Weighted clusters for the SU(3) Heisenberg model on the doubly decorated simple cubic lattice, J = (1, 1)

SU(3) spins, each with three colours, sit on the infinite simple cubic lattice with two extra sites in a row on every bond. Its 3D cell has seven sites (A, B1 to B6), and B2(−1,0,0) is B2 shifted by (−1,0,0) cells. Each cell's nine bonds form two symmetry classes:
class 1, J₁ = 1: A–B1, A–B2, A–B3, A–B4, A–B5, A–B6 (making six-arm stars)
class 2, J₂ = 1: B1–B2(−1,0,0), B3–B5(0,0,1), B4–B6(0,−1,0) (making dimers)
H = Σ J Pᵢⱼ counts each bond once. Pᵢⱼ swaps two sites' colours. Bound the ground-state energy per site, e.

Bounds are rounded outwards (lower ones down, upper ones up). Gaps and percentages come from the printed numbers.

Let p₁, p₂ be the means of ⟨P⟩ over each class. Then e = (6/7)p₁ + (3/7)p₂. The contents of Young diagrams with at most three rows show p₂ ≥ −1 on a bond and 6p₁ ≥ −2 on a six-arm star (A, B1, B2, B3, B4, B5, B6). Multiplying by 3/7 and 1/7 and summing gives e ≥ −0.7143.

Any state bounds e from above. These repeat a unit along the given cell vectors, perhaps with commuting or disjoint gates on top, so that interval arithmetic can evaluate them on the infinite lattice.
optimized unit | repeated by | e ≤
seven unentangled spins | (1,0,0) (0,1,0) (0,0,1) | 10⁻⁶
one 10-site and two 9-site clusters | (1,0,0) (0,2,0) (0,1,−2) | −0.5334
one 10-site and two 9-site clusters joined by four 3-site and one 2-site gate | (1,0,0) (0,2,0) (0,1,−2) | −0.6074

For Anderson's cluster bound, spread one cell's total couplings, 6 for p₁ and 3 for p₂, over the matching terms in a cluster, to make an operator W. Averaged over its symmetry copies, ⟨W⟩ = 7e in the ground state, so e ≥ λ/7 for its lowest eigenvalue λ. The weights can be tuned, and other terms added with weights that cancel over equivalent places, since neither changes that average. These are five of 23 clusters tried with tuned weights, each the best trade-off of bound and simplicity in its size range, except IV, picked as a weaker contrast:
I, A with two of its six neighbours and two further sites: A, B1, B2, B1(1,0,0), B2(−1,0,0)
II, A with five of its six neighbours and one further site: A, B1, B2(−1,0,0), B3, B4, B5, B6
III, A with its six neighbours and two further sites: A, B1, B2, B1(1,0,0), B2(−1,0,0), B3, B4, B5, B6
IV, a class-1 bond with two of its six neighbours and five further sites: A, B1, B2, B2(−1,0,0), A(−1,0,0), B1(1,0,0), A(1,0,0), B1(−1,0,0), B2(1,0,0)
V, A with its six neighbours and four further sites: A, B1, B2, B3, B4, B5, B6, B3(0,0,−1), B4(0,1,0), B5(0,0,1), B6(0,−1,0)

The table has certified lower bounds on e, with the number of free weights in brackets. The gap is from a row's best bound to the best trial state's energy, relative to 1.0360, that state's depth below the infinite-temperature energy 3/7.
cluster | sites | bonds by class | equal weights | tuned weights | added pair terms | added three-site terms | gap | seconds
I | 5 | 2+2 | −0.9870 | none free | none free | none free | 37% | <0.1
II | 7 | 5+1 | −0.7564 | −0.7360 (1) | −0.7360 (2) | −0.7342 (4) | 12% | 0.3
III | 9 | 6+2 | −0.6973 | −0.6815 (1) | −0.6765 (3) | −0.6755 (7) | 6.6% | 0.8
IV | 9 | 6+2 | −0.9734 | −0.9400 (2) | −0.9400 (6) | −0.9400 (16) | 32% | 0.9
V | 11 | 6+4 | −0.6864 | −0.6725 (1) | −0.6691 (4) | not run | 6.0% | 5
On V, tuned weights close 18% of the gap from −0.6864 and added pair terms 4.3%. The 7 sites of II beat the 9 of IV by 0.2058.

Number the sites of V from 1 to 11. Each row's terms share its weight evenly.
for | terms | equal weight | mean in a ground state of that W | tuned weight
p₁ | 1–2, 1–3 | 2 | −0.572 | 1.5
p₁ | 1–4, 1–5, 1–6, 1–7 | 4 | −0.196 | 4.5
p₂ | 4–10, 5–11, 6–8, 7–9 | 3 | −0.959 | 3
Equal weights let p₁ be −0.572 on 1–2 but −0.196 on the equivalent 1–4. Tuning gives these two terms the weights 0.75 and 1.1, and both means become −0.314 in a mixture of the tuned W's lowest states. For the Young diagrams [5,5,1], [6,4,1], [5,4,2], [6,3,2], [4,4,3], W's lowest levels are −4.7070, −4.6917, −4.4532, −4.4041, −4.2904, and no other sector goes below the least of them. With these rounded weights, interval Cholesky factorization proves W ≥ −4.7071, so e ≥ −0.6725.

That optimum still tells apart operators that the lattice makes equivalent. Added terms equalize the set below, the best of up to four tried, using one of the three further free weights.
added terms | mean beforehand | weight
P on 2–3 | −1.000 | −0.03
P on 4–6, 5–7 | 0.457 | 0.03
The three earlier weights are now 1.73, 4.27, 3. With this rounding, W ≥ −4.6849, so e ≥ −0.6693, a gain of 0.0032. The table's −0.6691 comes from a separate certificate, with all four free weights tuned to seven decimals.

The best lower bound is the table's entry for V with added pair terms, whose certificate isn't printed. So −0.6691 ≤ e ≤ −0.6074, which is 0.6074 to 0.6691 below the unentangled state's 0.
uncertified mean | optimum of cluster V | best trial state | difference × coefficient in e
p₁ | −0.3106 | −0.2416 | 0.0591
p₂ | −0.9399 | −0.9342 | 0.0024
The last column adds up to 0.0615, which differs from cluster V's gap of 0.0617 owing to rounding.

Retuning cluster III, without added terms, at other values of J₂ gives these bounds, beside its uncertified means:
J₂ | e ≥ | p₁ | p₂
0.25 | −0.3794 | −0.33 | −0.91
0.5 | −0.4784 | −0.32 | −0.93
0.75 | −0.5793 | −0.32 | −0.95
1.25 | −0.7847 | −0.31 | −0.97
1.5 | −0.8885 | −0.31 | −0.97
2 | −1.0978 | −0.30 | −0.98
Used as a trial state at another J₂, the original ground state has energy e + ((3/7)p₂)(J₂ − 1), which can't be below that row's bound. Since e ≤ −0.6074, J₂ = 0.25 gives p₂ ≤ (−0.3794 + 0.6074)/(−9/28) ≤ −0.709.